A sum of squares for two coupled anharmonic coordinates

(a) A particle in two dimensions has H = −∇² + V with V = 4x²y² + y⁴/2 + 2x² (ħ²/2m = 1). E₀ is its lowest energy. Enclose E₀ between a sum of squares and a Gaussian.
(b) As in (a), with V = 4x²y² + y⁴ + 2x².
(c) As in (a), with V = 4x²y² + 2y⁴ + 2x².

Bounds are rounded outwards (lower ones down, upper ones up). Gaps and percentages come from the rounded numbers as printed.

(a) For any real vector field W, H = ΣAᵢ†Aᵢ + U with Aᵢ = ∂ᵢ + Wᵢ and U = V + div W − |W|². So E₀ ≥ min U.

W = (x, y) has div W = 2 and |W|² = x² + y², so
  U = 4x²y² + y⁴/2 + x² − y² + 2
    = (1/2)(y² − 1)² + 4x²y² + x² + 3/2
and E₀ ≥ 3/2 = 1.5.

W = (7x/5, 4y/5) has div W = 11/5 and |W|² = 49x²/25 + 16y²/25, so
  U = 4x²y² + y⁴/2 + x²/25 − 16y²/25 + 11/5
    = (1/2)(y² − 16/25)² + 4x²y² + x²/25 + 1247/625
and E₀ ≥ 1247/625 > 1.99.

Upper bound. Let ψ² be Gaussian with variances (α, β) and mean 0, so that its kinetic energy is 1/(4α) + 1/(4β). Here ⟨V⟩ = 4αβ + 3β²/2 + 2α. With α = 1/3 and β = 1/3, E₀ ≤ (3/4 + 3/4) + (4/9 + 1/6 + 2/3) = 25/9 < 2.78.

So 1.99 ≤ E₀ ≤ 2.78, a gap of 29% of the zero-point energy. Numerically (uncertified) E₀ ≈ 2.704. On the same scale the lower bounds 1.50 and 1.99 miss it by 45% and 26%, and the upper by 2.8%.

(b) W = (4x/3, 4y/3) has div W = 8/3 and |W|² = 16x²/9 + 16y²/9, so
  U = 4x²y² + y⁴ + 2x²/9 − 16y²/9 + 8/3
    = (y² − 8/9)² + 4x²y² + 2x²/9 + 152/81
and E₀ ≥ 152/81 > 1.87.

W = (7x/5, y) has div W = 12/5 and |W|² = 49x²/25 + y², so
  U = 4x²y² + y⁴ + x²/25 − y² + 12/5
    = (y² − 1/2)² + 4x²y² + x²/25 + 43/20
and E₀ ≥ 43/20 = 2.15.

Upper bound. Here ⟨V⟩ = 4αβ + 3β² + 2α. With α = 3/10 and β = 3/10, E₀ ≤ (5/6 + 5/6) + (9/25 + 27/100 + 3/5) = 869/300 < 2.90.

So 2.15 ≤ E₀ ≤ 2.90, a gap of 26% of the zero-point energy. Numerically (uncertified) E₀ ≈ 2.858. On the same scale the lower bounds 1.87 and 2.15 miss it by 35% and 25%, and the upper by 1.5%.

(c) W = (4x/3, 4y/3) has div W = 8/3 and |W|² = 16x²/9 + 16y²/9, so
  U = 4x²y² + 2y⁴ + 2x²/9 − 16y²/9 + 8/3
    = 2(y² − 4/9)² + 4x²y² + 2x²/9 + 184/81
and E₀ ≥ 184/81 > 2.27.

Upper bound. Here ⟨V⟩ = 4αβ + 6β² + 2α. With α = 1/4 and β = 1/4, E₀ ≤ (1 + 1) + (1/4 + 3/8 + 1/2) = 25/8 < 3.13.

So 2.27 ≤ E₀ ≤ 3.13, a gap of 28% of the zero-point energy. Numerically (uncertified) E₀ ≈ 3.074. On the same scale the lower bound misses it by 26%, and the upper by 1.8%.